A few dressed operators in place of all of T1 and T2: 6 electrons in 7 orbitals of the molecule [NH]=[GaH]

The molecule GaH₂N (SMILES [NH]=[GaH]). It lies in the xy plane. Bond lengths in Å: N–Ga 1.74; Ga–H4 1.60. We keep 6 electrons in 7 atom-centred combinations of RHF/def2-SVP orbitals, and freeze the other 34. They are 1 = sp(N→Ga), 2 = sp(Ga→N), 3 = sp(Ga→H4), 4 = s(H4), 5 = pz(N), 6 = pz(Ga), 7 = p(Ga).

H = Σ h_pq E_pq + ½ Σ (pq|rs)(E_pq E_rs − δ_qr E_ps), where E_pq = a_p†a_q + b_p†b_q, and a and b annihilate up and down electrons. Our bounds are for this finite model, defined by these rounded integrals, with h_pq = h_qp, (pq|rs) = (qp|rs) = (rs|pq) and all others zero. Repulsion integrals under 3 were replaced by their mean field. All energies are in millihartree.
h11 = −2568, h22 = −1829, h33 = −1645, h44 = −1637, h55 = −2208, h66 = −1561, h77 = −1588, h12 = −360, h13 = 80, h14 = −17, h17 = −10, h23 = −197, h24 = 55, h27 = 3, h34 = −274, h37 = −7, h47 = −10, h56 = −71
(11|11) = 879, (11|22) = 404, (11|33) = 233, (11|44) = 180, (11|55) = 662, (11|66) = 273, (11|77) = 299, (22|22) = 419, (22|33) = 295, (22|44) = 221, (22|55) = 342, (22|66) = 321, (22|77) = 313, (33|33) = 434, (33|44) = 381, (33|55) = 210, (33|66) = 314, (33|77) = 313, (44|44) = 796, (44|55) = 166, (44|66) = 248, (44|77) = 249, (55|55) = 673, (55|66) = 251, (55|77) = 271, (66|66) = 318, (66|77) = 279, (77|77) = 313
(12|12) = 15, (15|15) = 61, (17|17) = 5, (23|23) = 7, (24|24) = 4, (25|25) = 9, (26|26) = 53, (27|27) = 39, (34|34) = 10, (36|36) = 42, (37|37) = 45, (56|56) = 6, (57|57) = 4, (67|67) = 17
(11|13) = −19, (11|14) = −11, (11|17) = −8, (11|23) = −7, (11|24) = 22, (11|27) = 12, (11|34) = −10, (11|37) = −6, (11|47) = 10, (11|56) = −5, (22|12) = 32, (22|13) = −13, (22|23) = 14, (22|24) = 14, (22|34) = −4, (22|37) = −3, (22|56) = 10, (33|12) = 9, (33|14) = 3, (33|23) = 18, (33|24) = −12, (33|34) = 17, (33|37) = 5, (33|47) = −3, (33|56) = −10, (44|12) = 3, (44|13) = 7, (44|14) = −4, (44|23) = −3, (44|24) = −26, (44|34) = −3, (44|47) = −7, (44|56) = −10, (55|12) = −7, (55|13) = −14, (55|14) = −6, (55|17) = −3, (55|23) = −5, (55|24) = 18, (55|27) = 8, (55|34) = −10, (55|37) = −6, (55|47) = 10, (55|56) = −8, (66|12) = 14, (66|13) = −5, (66|23) = 17, (66|27) = 4, (66|37) = 3, (77|12) = 9, (77|13) = −4, (77|23) = 17, (77|27) = 9, (77|37) = 7, (77|56) = −3
(12|13) = −3, (12|56) = 5, (15|25) = 6, (15|26) = 16, (15|45) = −3, (15|57) = −5, (17|27) = −3, (24|34) = −3, (25|26) = 14, (26|35) = −7, (26|36) = 24, (26|67) = 4, (27|37) = 23, (35|36) = −8, (36|67) = 3

Can we bound the energy E of the lowest singlet to within 1.5 with a few well-chosen sums of cubic operators? The variational 2-RDM (two-electron reduced density matrix) lower bound, or bootstrap, is a semidefinite program. Its unknowns are the one- and two-body moments (expectation values), and it minimizes ⟨H⟩ under conditions that the true state meets. The moments that it finds, the minimizer, need not be those of any state. They can be taken real, and averaged over spin rotations and the changes of orbitals' signs that leave H unchanged. We start with the sum rules ⟨N⟩ = 6, ⟨E_pq N⟩ = 6⟨E_pq⟩ and ⟨S²⟩ = 0, and with ⟨O†O⟩ ≥ 0 for every O that removes two electrons (the P condition), adds two (Q) or moves one (G). The three-index conditions T1 and T2 are large, so we impose them only on a few chosen operators, such as eigenvectors of their matrices at the current minimizer. Each can give a separate inequality, or a row of a small matrix, which covers their combinations too. At each step we try further conditions, shortlist them by their results, and from that list keep the cheapest that meets the target, or else the cheapest that gains at least nine tenths as much as the best.

For orbital 1, say, α1 = a1†a1, β1 = b1†b1, α1′ = 1 − α1, n1 = E11, m1 = 2 − n1, q1 = n1 − 1, S1 is its spin, and s1 and d1 project on single and double occupation. A configuration lists the number of electrons in each orbital. The upper bound comes from a trial state, here the lowest singlet eigenvector, at −8277.84. Its main configurations, with their weights rounded down, are 1111110 16.5%, 1111200 14.1%, 2011110 13.5%, 2011200 5.9%, 1102110 5.9%, 1102200 5.3%. Numbers are computed in floating point unless they are called proved. Proved bounds are rounded outwards. Unproved energies and gains can be off by 1 in their last digit, as we round them so that they add up. Working uses the printed numbers, an expectation value given without working uses the unrounded moments, and a 0 may be a small number rounded.

Step 1. P, Q and G give −8285.54, which leaves a gap of 7.70. We show a few of the moments, rounded, in units of 10⁻⁴. We mostly pick ones that differ a lot from the trial state's, or that a test below depends on.
moment | meaning | trial state | minimizer
S1·S3 | spin correlation of sp(N→Ga) and sp(Ga→H4) | 85 | 167
S2·S3 | spin correlation of sp(Ga→N) and sp(Ga→H4) | −160 | −229
S3·S4 | spin correlation of sp(Ga→H4) and s(H4) | −4360 | −4408
S3·S5 | spin correlation of sp(Ga→H4) and pz(N) | −146 | −249
S3·S6 | spin correlation of sp(Ga→H4) and pz(Ga) | 136 | 233
E32 | an electron from sp(Ga→N) to sp(Ga→H4) | 1701 | 1763
E72E73 | electrons from sp(Ga→N) to p(Ga) and from sp(Ga→H4) to p(Ga) | −160 | −408
Against the trial state, the minimizer changes the terms of H that move no electrons by −8.6. Among the others, it saves most on moving an electron from sp(Ga→N) to sp(Ga→H4) (−3.1), then two electrons from sp(Ga→N) and sp(Ga→H4) to p(Ga) (−1.1).

Erdahl's T1 condition is ⟨O†O + OO†⟩ ≥ 0 for any sum O of products of three annihilators. The three-body terms cancel. T2 is like T1, but for products of a creator followed by two annihilators.
We count one eigenvector for each spin multiplet, and mark the quartets with a star. T1's lowest eigenvalues are −94, −72, −70, −57, −56, −51, −43, −42*, −39*, −38, −38. T2's lowest eigenvalues are −134, −120, −117, −114, −111, −108, −103, −100*, −99, −96, −94. The lowest eigenvector of T2 begins 0.21 b4†b4b3 + 0.20 a3†b4a4 + 0.19 b3†b4b3 − 0.18 b1†b4b3 + 0.18 b1†b2b1 − 0.18 a4†b3a3. These terms carry 22% of its weight, and on their own give ⟨O†O + OO†⟩ = 1963, so the small terms are what makes it negative.

To find the numbered tests, we scan thousands of simple three-index inequalities at the minimizer, and pick a few that it breaks, favouring short ones with a large estimated gain.

(1) This tests the amplitude for moving an electron from sp(N→Ga) to sp(Ga→N) with the T1 operators u = a2a3a4, v = a1a2a4 and w = a1a3a4, writing (u,v) for ⟨u†v + vu†⟩.
(u,u) = ⟨α2α3α4 + α2′α3′α4′⟩ = ⟨¼ + ¼ q2q3 + ¼ q2q4 + ¼ q3q4 + ⅓ S2·S3 + ⅓ S2·S4 + ⅓ S3·S4⟩ = 13
(v,v) = ⟨α1α2α4 + α1′α2′α4′⟩ = ⟨¼ + ¼ q1q2 + ¼ q1q4 + ¼ q2q4 + ⅓ S1·S2 + ⅓ S1·S4 + ⅓ S2·S4⟩ = 20
(w,w) = ⟨α1α3α4 + α1′α3′α4′⟩ = ⟨¼ + ¼ q1q3 + ¼ q1q4 + ¼ q3q4 + ⅓ S1·S3 + ⅓ S1·S4 + ⅓ S3·S4⟩ = 20
(u,v) = ⟨a3†a1 − a3†a1α2 − a3†a1α4⟩ = ⟨⅙ E31 − ⅙ E31q2 − ⅙ E31q4 + ⅙ E21E32 + ⅙ E41E34⟩ = −22
(u,w) = ⟨−a2†a1 + a2†a1α3 + a2†a1α4⟩ = ⟨−⅙ E21 + ⅙ E21q3 + ⅙ E21q4 − ⅙ E31E23 − ⅙ E41E24⟩ = 34
(v,w) = ⟨−a3†a2 + a3†a2α1 + a3†a2α4⟩ = ⟨−⅙ E32 + ⅙ E32q1 + ⅙ E32q4 − ⅙ E12E31 − ⅙ E42E34⟩ = 7
For O = 3u + 2v − 2w, (O,O) = 9(13) + 4(20) + 4(20) + 12(−22) − 12(34) − 8(7) = −451, which is impossible. The trial state gives 166.

T2′ extends T2 by letting each of its two squares add its own single annihilators, on any of the same orbitals, to O. Three sets in braces give the orbitals for each of O's three factors. Eigenvectors halfway to the trial state are taken at the mean of its moments and the minimizer's.
A condition's cost is its number of Lagrange multipliers: one for an equation or inequality, and r(r + 1)/2 for each spin block with r rows, which makes 3724 for P, Q and G. Its gain is the rise in the bound when we add it and solve again.
To search for good orbitals for a type of condition, we estimate the gains of many choices, solve with up to three of the most promising, and list the best. Other candidates may just take the orbitals of a numbered test. In all we solve with 12 conditions, and list 11.
condition | cost | gain
lowest T2 eigenvector | 1 | 1.56
(1) with any coefficients | 6 | 0.39
9 lowest T1 eigenvectors as separate inequalities | 9 | 2.00
9 lowest T2 eigenvectors as separate inequalities | 9 | 1.90
18 lowest T1 eigenvectors as separate inequalities | 18 | 2.07
18 lowest T2 eigenvectors as separate inequalities | 18 | 2.06
9 lowest T1 eigenvectors as one matrix | 31 | 2.11
9 lowest T1 eigenvectors halfway to the trial state as one matrix | 31 | 2.30
9 lowest T2 eigenvectors as one matrix | 37 | 1.99
T2 on {5,6}†{4}{2,3} | 46 | 0.44
T2′ on the commutators [H, a_p] | 231 | 0.07
We keep the 18 lowest T1 eigenvectors as separate inequalities, and the gap falls to 5.63.

Step 2.
moment | meaning | trial state | minimizer
s5 | pz(N) singly occupied | 5476 | 5578
S3·S5 | spin correlation of sp(Ga→H4) and pz(N) | −146 | −228
S3·S6 | spin correlation of sp(Ga→H4) and pz(Ga) | 136 | 212
E32 | an electron from sp(Ga→N) to sp(Ga→H4) | 1701 | 1753
E61E52 | electrons from sp(N→Ga) to pz(Ga) and from sp(Ga→N) to pz(N) | 270 | 335

T1's lowest eigenvalues are −51, −46, −45, −41, −39, −38, −32, −27, −24, −22*, −21. T2's lowest eigenvalues are −79, −76, −70, −70, −67, −65, −63, −61, −54, −54, −54. The lowest eigenvector of T2 begins 0.21 a2†b1a1 + 0.19 a5†a5b2 + 0.19 a2†b5a5 + 0.19 a2†a4b2 + 0.18 b5†b5b2. These terms carry 18% of its weight, and on their own give ⟨O†O + OO†⟩ = 1111.

(2) This tests the amplitude for moving two electrons from sp(N→Ga) and sp(Ga→N) to pz(N) and pz(Ga) with the T1 operators u = a5b5a6, v = a1b1a5 and w = a1b2a5.
(u,u) = ⟨α5β5α6 + α5′β5′α6′⟩ = ⟨½ − ½ s5 + ½ q5q6⟩ = 7
(v,v) = ⟨α1β1α5 + α1′β1′α5′⟩ = ⟨½ − ½ s1 + ½ q1q5⟩ = 2269
(w,w) = ⟨α1β2α5 + α1′β2′α5′⟩ = ⟨¼ + ¼ q1q2 + ¼ q1q5 + ¼ q2q5 − ⅓ S1·S2 + ⅓ S1·S5 − ⅓ S2·S5⟩ = 2855
(u,v) = ⟨−a6†b5†b1a1⟩ = ⟨−½ E51E61⟩ = 30
(u,w) = ⟨−a6†b5†b2a1⟩ = ⟨−⅙ E51E62 − ⅓ E61E52⟩ = −149
(v,w) = ⟨−b2†b1 + b2†b1α1 + b2†b1α5⟩ = ⟨⅓ E21 − ½ E21m1 + ⅓ E21q5 + ⅙ E51E25⟩ = 1621
For O = 11u − v + w, (O,O) = 121(7) + 2269 + 2855 − 22(30) + 22(−149) − 2(1621) = −1209, which is impossible. The trial state gives 1011.

We solve with 12 conditions, and list 10.
condition | cost | gain
lowest T2 eigenvector | 1 | 0.46
(2) with any coefficients | 6 | 0.03
9 lowest T1 eigenvectors as separate inequalities | 9 | 0.65
9 lowest T2 eigenvectors as separate inequalities | 9 | 0.96
18 lowest T1 eigenvectors as separate inequalities | 18 | 0.70
9 lowest T1 eigenvectors as one matrix | 45 | 0.72
9 lowest T2 eigenvectors as one matrix | 45 | 1.13
9 lowest T2 eigenvectors halfway to the trial state as one matrix | 45 | 1.52
T1 on {1,5}{1,5}{2,4,5,6} | 111 | 0.11
9 lowest T1 eigenvectors in one matrix with those kept | 286 | 1.22
We keep the 9 lowest T2 eigenvectors halfway to the trial state as one matrix, and the gap falls to 4.11.

Step 3.
moment | meaning | trial state | minimizer
d7 | p(Ga) doubly occupied | 11 | 35
S3·S5 | spin correlation of sp(Ga→H4) and pz(N) | −146 | −213
S4·S6 | spin correlation of s(H4) and pz(Ga) | −155 | −234
S5·S7 | spin correlation of pz(N) and p(Ga) | −1 | −14
E32 | an electron from sp(Ga→N) to sp(Ga→H4) | 1701 | 1748

T1's lowest eigenvalues are −30, −29, −24, −23, −22, −21, −20, −15, −15, −12, −12. T2's lowest eigenvalues are −47, −43, −40, −37, −36, −36, −34, −33, −32, −32*, −30*. The lowest eigenvector of T2 begins 0.38 a6†b5a5 − 0.23 b5†b6b5 − 0.19 a6†b2a2 + 0.17 a6†b1a1 − 0.16 a5†a6b5. These terms carry 29% of its weight, and on their own give ⟨O†O + OO†⟩ = 1554.

(3) This tests a diagonal element of T2 on pz(N) and p(Ga), with u = b7†a5a7.
(u,u) = ⟨α5α7β7′ + α5′α7′β7⟩ = ⟨½ n7 − d7 + ⅔ S5·S7⟩ = ½(82) − 35 + ⅔(−14) ≈ −3.3, which is impossible. The trial state gives 3. Mixing in 3.3/6.3 ≈ 52% of the trial state would repair it, so alone it can close at most that much of the gap.

condition | cost | gain
lowest T1 eigenvector | 1 | 0.17
lowest T2 eigenvector | 1 | 0.18
(3) alone | 1 | 0.01
9 lowest T1 eigenvectors as separate inequalities | 9 | 0.42
9 lowest T2 eigenvectors as separate inequalities | 9 | 0.50
9 lowest T1 eigenvectors as one matrix | 45 | 0.60
9 lowest T2 eigenvectors as one matrix | 45 | 0.64
9 lowest T2 eigenvectors in one matrix with those kept | 171 | 0.82
9 lowest T1 eigenvectors in one matrix with those kept | 286 | 0.87
We keep the 9 lowest T2 eigenvectors in one matrix with those kept, and the gap falls to 3.29.

Step 4. The unit is now 10⁻⁵.
moment | meaning | trial state | minimizer
S3·S5 | spin correlation of sp(Ga→H4) and pz(N) | −1460 | −2212
S4·S6 | spin correlation of s(H4) and pz(Ga) | −1551 | −2369
E32 | an electron from sp(Ga→N) to sp(Ga→H4) | 17005 | 17109
E73² | a pair from sp(Ga→H4) to p(Ga) | −1951 | −3132
E61E52 | electrons from sp(N→Ga) to pz(Ga) and from sp(Ga→N) to pz(N) | 2698 | 3311
Against the trial state, the minimizer changes the terms of H that move no electrons by −5.0. Among the others, it saves most on moving a pair from sp(Ga→H4) to p(Ga) (−0.5), then an electron from sp(Ga→N) to sp(Ga→H4) (−0.5), then two electrons from sp(Ga→N) and sp(Ga→H4) to p(Ga) (−0.4).

T1's lowest eigenvalues are −203, −190, −159, −150, −136, −131, −128*, −100, −98*, −92, −81. T2's lowest eigenvalues are −266, −251, −239, −220*, −220, −213, −208, −207, −204, −194, −184. The lowest eigenvector of T2 begins 0.35 b6†b2b1 + 0.25 b6†b6b5 + 0.24 a6†a2b1 + 0.22 a6†a6b5 − 0.20 b5†b6b5. These terms carry 33% of its weight, and on their own give ⟨O†O + OO†⟩ = 2945.

(4) This tests the amplitude for moving two electrons from sp(N→Ga) and sp(Ga→N) to pz(N) and pz(Ga) with the T1 operators u = a4a5a6, v = a1a2a4 and w = a3a5a6.
(u,u) = ⟨α4α5α6 + α4′α5′α6′⟩ = ⟨¼ + ¼ q4q5 + ¼ q4q6 + ¼ q5q6 + ⅓ S4·S5 + ⅓ S4·S6 + ⅓ S5·S6⟩ = 196
(v,v) = ⟨α1α2α4 + α1′α2′α4′⟩ = ⟨¼ + ¼ q1q2 + ¼ q1q4 + ¼ q2q4 + ⅓ S1·S2 + ⅓ S1·S4 + ⅓ S2·S4⟩ = 235
(w,w) = ⟨α3α5α6 + α3′α5′α6′⟩ = ⟨¼ + ¼ q3q5 + ¼ q3q6 + ¼ q5q6 + ⅓ S3·S5 + ⅓ S3·S6 + ⅓ S5·S6⟩ = 258
(u,v) = ⟨a5†a6†a2a1⟩ = ⟨⅙ E51E62 − ⅙ E61E52⟩ = −203
(u,w) = ⟨−a4†a3 + a4†a3α5 + a4†a3α6⟩ = ⟨−⅙ E43 + ⅙ E43q5 + ⅙ E43q6 − ⅙ E53E45 − ⅙ E63E46⟩ = −151
(v,w) = 0
For O = 4u + 3v + 2w, (O,O) = 16(196) + 9(235) + 4(258) + 24(−203) + 16(−151) + 12(0) = −1005, which is impossible. The trial state gives 625.

condition | cost | gain
lowest T1 eigenvector | 1 | 0.16
(4) with any coefficients | 6 | 0.01
9 lowest T1 eigenvectors as separate inequalities | 9 | 0.44
9 lowest T2 eigenvectors as separate inequalities | 9 | 0.56
9 lowest T1 eigenvectors as one matrix | 31 | 0.48
9 lowest T2 eigenvectors halfway to the trial state as one matrix | 31 | 0.75
9 lowest T2 eigenvectors as one matrix | 37 | 0.68
9 lowest T1 eigenvectors in one matrix with those kept | 252 | 0.57
9 lowest T2 eigenvectors in one matrix with those kept | 352 | 0.83
We keep the 9 lowest T2 eigenvectors halfway to the trial state as one matrix, and the gap falls to 2.54.

Step 5. The unit is now 10⁻⁴.
moment | meaning | trial state | minimizer
d7 | p(Ga) doubly occupied | 11 | 26
S3·S5 | spin correlation of sp(Ga→H4) and pz(N) | −146 | −188
S3·S6 | spin correlation of sp(Ga→H4) and pz(Ga) | 136 | 181
S5·S7 | spin correlation of pz(N) and p(Ga) | −1 | −11
E42 | an electron from sp(Ga→N) to s(H4) | 36 | 21

T1's lowest eigenvalues are −19, −12, −11, −11, −8.9, −7.2, −6.2, −5.9, −5.0, −5.0*, −4.7. T2's lowest eigenvalues are −19, −18, −18, −17, −16*, −16, −16, −15, −15, −14, −14. The lowest eigenvector of T2 begins 0.43 b6†b6b5 + 0.37 a6†a6b5 − 0.35 b5†b6b5 − 0.23 a5†b6a5 + 0.16 a6†b2a2. These terms carry 52% of its weight, and on their own give ⟨O†O + OO†⟩ = 906.

(5) This tests the amplitude for moving two electrons from sp(Ga→H4) and pz(Ga) to pz(N) and p(Ga) with the T2 operators u = b7†a5a7, v = b7†a6a7 and w = b7†a3a6.
(u,u) = ⟨α5α7β7′ + α5′α7′β7⟩ = ⟨½ n7 − d7 + ⅔ S5·S7⟩ = ½(62) − 26 + ⅔(−11) ≈ −2.3, which is already impossible
(v,v) = ⟨α6α7β7′ + α6′α7′β7⟩ = ⟨½ n7 − d7 + ⅔ S6·S7⟩ = ½(62) − 26 + ⅔(0) = 5
(w,w) = ⟨α3α6β7′ + α3′α6′β7⟩ = ⟨¼ + ¼ q3 + ¼ q6 + ¼ q3q6 − ¼ q3n7 − ¼ q6n7 + ⅓ S3·S6 + ⅓ S3·S7 + ⅓ S6·S7⟩ = 2500 + ¼(−453) + ¼(−3912) + ¼(147) − ¼(−42) − ¼(−47) + ⅓(181) + ⅓(1) + ⅓(0) ≈ 1528
(u,v) = ⟨a6†a5α7 − a6†a5β7⟩ = ⟨−⅙ E65n7 − ⅓ E75E67⟩ = −⅙(15) − ⅓(1) ≈ −2.8
(u,w) = ⟨a5†a7†a6a3⟩ = ⟨⅙ E53E76 − ⅙ E73E56⟩ = ⅙(−95) − ⅙(197) ≈ −49
(v,w) = ⟨−a7†a3α6 + a7†a3β7⟩ = ⟨−⅙ E73 + ½ E73n7 − ⅙ E73q6 + ⅙ E63E76⟩ = −⅙(222) + ½(−2) − ⅙(−123) + ⅙(−98) ≈ −34
For O = 20u + 8v + w, (O,O) = 400(−2.3) + 64(5) + 1528 + 320(−2.8) + 40(−49) + 16(−34) = −2472, which is impossible. The trial state gives 824.

condition | cost | gain
lowest T2 eigenvector | 1 | 0.15
(5) with any coefficients | 6 | 0.02
9 lowest T1 eigenvectors as separate inequalities | 9 | 0.15
9 lowest T2 eigenvectors as separate inequalities | 9 | 0.24
9 lowest T1 eigenvectors halfway to the trial state as one matrix | 31 | 0.30
9 lowest T2 eigenvectors as one matrix | 37 | 0.28
9 lowest T1 eigenvectors as one matrix | 45 | 0.23
T2 on {3,7}†{7}{1,2,5,6,7} | 207 | 0.02
9 lowest T1 eigenvectors in one matrix with those kept | 286 | 0.25
9 lowest T2 eigenvectors in one matrix with those kept | 567 | 0.50
We keep the 9 lowest T2 eigenvectors in one matrix with those kept, and the gap falls to 2.04.

Step 6. The unit is now 10⁻⁵.
moment | meaning | trial state | minimizer
d7 | p(Ga) doubly occupied | 106 | 201
S4·S6 | spin correlation of s(H4) and pz(Ga) | −1551 | −1765
S5·S7 | spin correlation of pz(N) and p(Ga) | −6 | −89
E42 | an electron from sp(Ga→N) to s(H4) | 364 | 300
E73² | a pair from sp(Ga→H4) to p(Ga) | −1951 | −2486

T1's lowest eigenvalues are −70, −59, −58, −40, −38, −38, −32*, −25*, −25, −24*, −23. T2's lowest eigenvalues are −109, −104, −103, −99, −93, −88, −84*, −80, −74*, −73, −72. The lowest eigenvector of T2 begins 0.24 b3†b2b1 − 0.21 b3†b3b1 − 0.19 b4†b4b1 + 0.18 a4†b3a1 − 0.17 b5†b5b2. These terms carry 20% of its weight, and on their own give ⟨O†O + OO†⟩ = 6183.

(6) This tests the amplitude for moving an electron from pz(N) to pz(Ga) with the T2 operators u = b7†a5a7 and v = b7†a6a7.
(u,u) = ⟨α5α7β7′ + α5′α7′β7⟩ = ⟨½ n7 − d7 + ⅔ S5·S7⟩ = ½(476) − 201 + ⅔(−89) ≈ −22.3, which is already impossible
(v,v) = ⟨α6α7β7′ + α6′α7′β7⟩ = ⟨½ n7 − d7 + ⅔ S6·S7⟩ = ½(476) − 201 + ⅔(1) ≈ 38
(u,v) = ⟨a6†a5α7 − a6†a5β7⟩ = ⟨−⅙ E65n7 − ⅓ E75E67⟩ = −⅙(190) − ⅓(−49) ≈ −15.3
For O = 3u + v, (O,O) = 9(−22.3) + 38 + 6(−15.3) = −254.5, which is impossible. The trial state gives 304.

We solve with 12 conditions, and list 10.
condition | cost | gain
lowest T2 eigenvector | 1 | 0.07
(6) with any coefficients | 3 | 0.01
9 lowest T1 eigenvectors as separate inequalities | 9 | 0.15
9 lowest T2 eigenvectors as separate inequalities | 9 | 0.18
9 lowest T1 eigenvectors as one matrix | 31 | 0.16
9 lowest T2 eigenvectors as one matrix | 31 | 0.24
14 lowest T1 eigenvectors as one matrix | 72 | 0.21
T2 on {7}†{5,6}{2,3,7} | 99 | 0.04
9 lowest T1 eigenvectors in one matrix with those kept | 252 | 0.18
9 lowest T2 eigenvectors in one matrix with those kept | 835 | 0.36
We keep the 9 lowest T2 eigenvectors in one matrix with those kept, and the gap falls to 1.68.

We stop here, at our limit of six steps.

These six additions cost 1667, and fall short of the target. Leaving out each addition in turn would lose 0.00, 0.00, 0.00, 0.00, 0.00 and 0.36. For comparison, P, Q and G would leave 2.70 with all of T1 at a cost of 6958, or 0.31 with all of T2′ at a cost of 74781.

For the conditions that we kept, the Lagrange multipliers write H as a constant plus terms with nonnegative expectation values (a sum-of-squares certificate, too long to print). Rounding them and the trial state, checking in exact arithmetic and rounding the result outwards proves −8279.52 ≤ E ≤ −8277.84.
Evaluating the certificate in the trial state shows where the remaining gap is, rounded so as to add up: 0.13 in P, 0.07 in Q, 0.60 in G, 0.07 in step 5's addition and 0.81 in step 6's addition. The other conditions have under 0.01 each.